Bose–Hubbard model on the face-centred cubic lattice at fixed chemical potential: moment bootstrap

Each site of the infinite face-centred cubic lattice holds any number of bosons, n = b†b. A site has 12 neighbours.
H = −Σ_⟨ij⟩ (b_i†b_j + h.c.) + 10 Σ n_i(n_i − 1) − 5 Σ n_i.
Bound e, the lowest energy per site over all particle numbers.

Bounds and proved ranges are rounded outwards (lower ends down, upper ends up). Gaps come from the rounded bounds.

For a first lower bound, dropping (b_i − b_j)†(b_i − b_j) ≥ 0 from every bond leaves 10n(n − 1) − 17n on each site. For n = 0, 1, 2, … this convex function starts 0, −17, −14, 9, so e ≥ −17.

Trial states give the upper bounds −10.58 from a mean-field product with ⟨n⟩ = 1.13 and |⟨b⟩| = 0.97; −10.61 from a product of clusters of 4 sites.

The bootstrap works with the moments of a large periodic lattice's ground state, which stays a ground state when averaged over the space group, complex conjugation and the global phase. Let 1 be a neighbour of site 0, and average over the choices. Then
e = −5⟨n⟩ + 10⟨b†²b²⟩ − 12⟨b₀†b₁⟩.
Minimizing this under constraints that the ground state obeys gives a lower bound. For any operators O, the matrix ⟨O†O′⟩ is positive (positivity), and ⟨[H, O]⟩ = 0 (stationarity). As no O can lower the energy, the matrix G(O, O′) = ½⟨O†[H, O′] + O′†[H, O]⟩ is positive too (stability). For example,
G(b, b) = 5⟨n⟩ − 20⟨b†²b²⟩ + 12⟨b₀†b₁⟩
G(b†, b†) = −5 + 35⟨n⟩ + 20⟨b†²b²⟩ − 12⟨b₀†b₁⟩
G(n, n) = 12⟨b₀†b₁⟩
G(b², b²) = −10⟨b†²b²⟩ − 40⟨b†³b³⟩ + 24⟨b₀†²b₀b₁⟩
G(b†b², b†b²) = −15⟨b†²b²⟩ − 55⟨b†³b³⟩ − 20⟨b†⁴b⁴⟩ + 24⟨b₀†²b₀b₁⟩ + 12⟨b₀†³b₀²b₁⟩
G(b†², b†²) = 20 + 280⟨n⟩ + 250⟨b†²b²⟩ + 40⟨b†³b³⟩ − 48⟨b₀†b₁⟩ − 24⟨b₀†²b₀b₁⟩
G(b, b†b²) = −15⟨b†²b²⟩ − 20⟨b†³b³⟩ + 12⟨b₀†²b₀b₁⟩

The first rung is positivity for the operators 1, b₀², b₀³, and b, b† and n on site 0 and its 12 neighbours. Later rungs add stationarity and stability, which grow with the moments in use, and these groups of operators with their adjoints (not counting any that the first rung has):
hops (24 operators): b_i†b_j, n_j on bonds at site 0
cubics (122 operators): b_i, n_i b_i, n_i b_j, b_i†b_j² on the hops' bonds
pairs (49 operators): b_i², b_i b_j there
quartics (73 operators): b_i†²b_i², b_i†²b_i b_j, n_i n_j there
integers: ⟨O†(n₀ − m)(n₀ − m − 1)O′⟩ is positive, for m = 0…3 and O of degree 2 or less
Each dual certificate is checked in interval arithmetic. Its residual is controlled by a priori bounds ⟨b†ᵏbᵏ⟩ ≤ 1.9, 1.6, 1.4, 1.6, … for k = 1, 2, …, which follow from G(bᵏ, bᵏ) ≥ 0.

Each row keeps the earlier constraints. Where there was a choice, the first column shows the gap that each candidate would leave, and the best was taken. Gaps to −10.61 are relative to the size of the best trial state's hopping energy, which is 11.4.
gap if added | added | moments | largest matrix | e ≥ | gap | seconds (other candidates excluded)
– | first rung | 11 | 14 | −18.23 | 67% | 0.03
– | stationarity and stability | 19 | 14 | −18.23 | 67% | 0.04
hops 11%, cubics 11%, pairs 67%, quartics 43%, integers 59%* | hops | 117 | 38 | −11.88 | 11% | 0.2
cubics 6.0%, pairs 7.1%, quartics 4.7%, integers 11%* | quartics | 320 | 111 | −11.15 | 4.7% | 1
cubics 3.7%, pairs 4.6%, integers 4.5% | cubics | 913 | 111 | −11.03 | 3.7% | 12
pairs 3.7%, integers 3.7% | integers | 913 | 111 | −11.03 | 3.7% | 13
– | pairs | 913 | 111 | −11.03 | 3.7% | 16
The last rung has 40 stationarity equations. Its gap is 7.4% without stability, 6.0%* without quartics, 5.5% without hops, 4.2% without cubics and still 3.7% without any one of integers, stationarity or pairs. An asterisk means that the solver stalled short of the optimum, and the entry is the best that was certified with those constraints or some of them.

Some optimal moments of the first and last rungs follow. They are uncertified, and quantities at an optimum use their unrounded values. Extremizing a moment on the last rung, with the energy held below the best trial state's, proves a range for it. A dash marks a first-rung moment that isn't in e, or a range that wasn't calculated.
moment | first rung | last rung | proved range
⟨n⟩ | 1.35 | 1.15 | 1.05 to 1.21
⟨b†²b²⟩ | 0.47 | 0.64 | 0.47 to 0.74
⟨b₀†b₁⟩ | 1.35 | 0.97 | 0.83 to 1.03
⟨n₀n₁⟩ | – | 1.274 | –
⟨b†³b³⟩ | – | 0.162 | –
At the last optimum, G(b, b†b²)² ≤ G(b, b) G(b†b², b†b²) reads 3.09² ≤ 4.65 × 3.95. The density is strictly between 1 and 2, which excludes a Mott insulator of integer filling. In all, −11.03 ≤ e ≤ −10.61. Fitted to the last rung's moments, the operator A ≈ b₀ + 0.85n₀b₀ − 0.12 Σ_j b_j + 0.013n₀ Σ_j b_j − 0.038 Σ_j n_j b_j has ⟨A†A⟩ = 0.00028 before rounding, against 1.1 for its first term alone, so its square is a nearly tight constraint.

With stationarity, stability, hops, quartics and cubics added, at other chemical potentials:
coefficient of Σ n | e ≥ | trial state's e | ⟨n⟩
5 | −2.30 | −2.04 | 0.45 to 0.66
0 | −5.97 | −5.60 | 0.76 to 0.96
−10 | −17.42 | −16.94 | 1.30 to 1.49
−15 | −25.13 | −24.60 | 1.57 to 1.75